Moment bounds for a tetrahedron of two-orbital ions with 10 electrons

The cluster has eight orbitals and 10 electrons, with model parameters in eV:
- ions A, B, C and D: orbitals a and b at ε = 0, with a raised by 0.3; U = 2.5, J = 0.5
Each atom has Σ εᵢnᵢ + U Σ nᵢ↑nᵢ↓, plus Kanamori's (U − 5J/2)nᵢnⱼ − 2J Sᵢ·Sⱼ + J(c†ᵢ↑c†ᵢ↓cⱼ↓cⱼ↑ + h.c.) for each pair of its orbitals. The hopping −t Σσ (c†ᵢσ cⱼσ + h.c.) has t = 0.8 for A(a)–B(a), B(a)–C(a), C(a)–D(a), A(a)–D(a), A(a)–C(a) and B(a)–D(a).

E(S) is this finite model's lowest energy with total spin S, measured from 13.2 eV, the rounded minimum without hopping. Do high-degree operators on single atoms or bilinears between atoms give the better lower bound?

Bounds are rounded outwards (lower ones down, upper ones up, after a tiny safety margin that can shift even round values). Gaps and percentages come from the printed numbers.

Writing n(s) for n electrons with spin s, the interacting atoms have these lowest energies at and near their fillings:
- A, B, C and D: 1(1/2) at 0; 2(0) at 2.217; 2(1) at 1.3; 3(1/2) at 5.3; 4(0) at 10.6

Without hopping, a lowest state has 2(1) on A, 2(1) on B, 3(1/2) on C and 3(1/2) on D, at 1.3 + 1.3 + 5.3 + 5.3. With it, numerical eigenvectors give E(0) ≤ −2.1475, E(1) ≤ −2.1379, E(2) ≤ −2.0725 and E(3) ≤ −1.8999. For certified lower bounds we minimize ⟨H⟩ over symmetric moments that make ⟨X†Y⟩ positive semidefinite for X and Y in one list for the whole cluster, in a state annihilated by Σnᵢ − 10, by the total Sᶻ − S and S⁺, and by operators that lead to an impossible sector. The list always has 1, c, c† and the bilinears within each atom.

One route adds the bilinears between atoms, which gives the D, Q and G conditions. The other makes each interacting atom's density matrix positive, and adds the spin-½ parts of its cubic operators c†cc and quintic ones c†c†ccc, with adjoints, in which just one orbital, a hopping one, appears an odd number of times. For example, with A's orbitals numbered in order, the commutator of c₁↑ with that atom's energy is 0.3c₁↑ + 2.5n₁↓c₁↑ + n₂↑c₁↑ + 1.5n₂↓c₁↑ − 0.5S⁻₂c₁↓ + 0.5c†₁↓c₂↓c₂↑. Spin dressing adds Sᶻc↑ + S⁻c↓, with an ion's spin and another atom's hopping electron.

constraints | moments for each S | seconds | E(0) ≥ | E(1) ≥ | E(2) ≥ | gap/|E(0)|
atomic density matrices | 20, 35, 35 | 0.2 | −3.201 | −3.201 | −3.201 | 49%
those + cubic | 34, 63, 63 | 0.3 | −2.658 | −2.636 | −2.429 | 24%
those + cubic + quintic | 64, 123, 123 | 0.5 | −2.546 | −2.526 | −2.385 | 19%
DQG | 28, 53, 53 | 0.4 | −2.410 | −2.392 | −2.213 | 12%
DQG + atomic density matrices | 31, 58, 58 | 0.8 | −2.410 | −2.392 | −2.209 | 12%
both routes | 71, 138, 138 | 1 | −2.310 | −2.292 | −2.1395 | 7.6%
both + spin dressing | 90, 180, 180 | 1.7 | −2.1556 | −2.1639 | −2.1057 | 0.38%

For the singlet, which hopping takes down to −2.15 eV, the atomic route leaves 1.5 times the gap that DQG does. The trial states put the triplet 9.6 meV above the singlet, but the best bracket on E(1) is 26 meV wide, so the table doesn't prove that order. These are some uncertified optimal moments for S = 0, each rounded on its own, where a hop is Σσ (c†c + h.c.).

mean of | first row | with cubic | DQG | last row | trial state, symmetrized
electrons in A(a) | 1.000 | 0.997 | 0.903 | 0.649 | 0.544
electrons in A(b) | 1.500 | 1.503 | 1.597 | 1.851 | 1.956
spin squared on A | 1.375 | 1.185 | 1.011 | 0.511 | 0.320
hop A(a)–B(a) | 0.667 | 0.657 | 0.677 | 0.871 | 0.946
spin product of A and B | −0.458 | −0.395 | −0.337 | −0.170 | −0.107

Scaling every hopping changes the comparison as follows.

S | factor | E(S) ≤ | with cubic | gap | DQG | gap
0 | 0.25 | −0.1833 | −0.466 | 154% | −0.548 | 199%
0 | 0.5 | −0.6636 | −1.152 | 74% | −1.037 | 56%
0 | 2 | −6.7944 | −6.8253 | 0.45% | −6.8333 | 0.57%
0 | 4 | −16.2954 | −16.3084 | 0.080% | −16.3052 | 0.060%
1 | 0.25 | −0.1819 | −0.460 | 153% | −0.529 | 191%
1 | 0.5 | −0.6665 | −1.145 | 72% | −1.013 | 52%
1 | 2 | −5.9940 | −6.167 | 2.9% | −6.101 | 1.8%
1 | 4 | −13.9053 | −13.9730 | 0.49% | −13.9550 | 0.36%
2 | 0.25 | −0.1699 | −0.420 | 147% | −0.475 | 180%
2 | 0.5 | −0.6731 | −1.068 | 59% | −0.926 | 38%
2 | 2 | −5.1592 | −5.286 | 2.5% | −5.2219 | 1.2%
2 | 4 | −11.4960 | −11.5399 | 0.38% | −11.5242 | 0.25%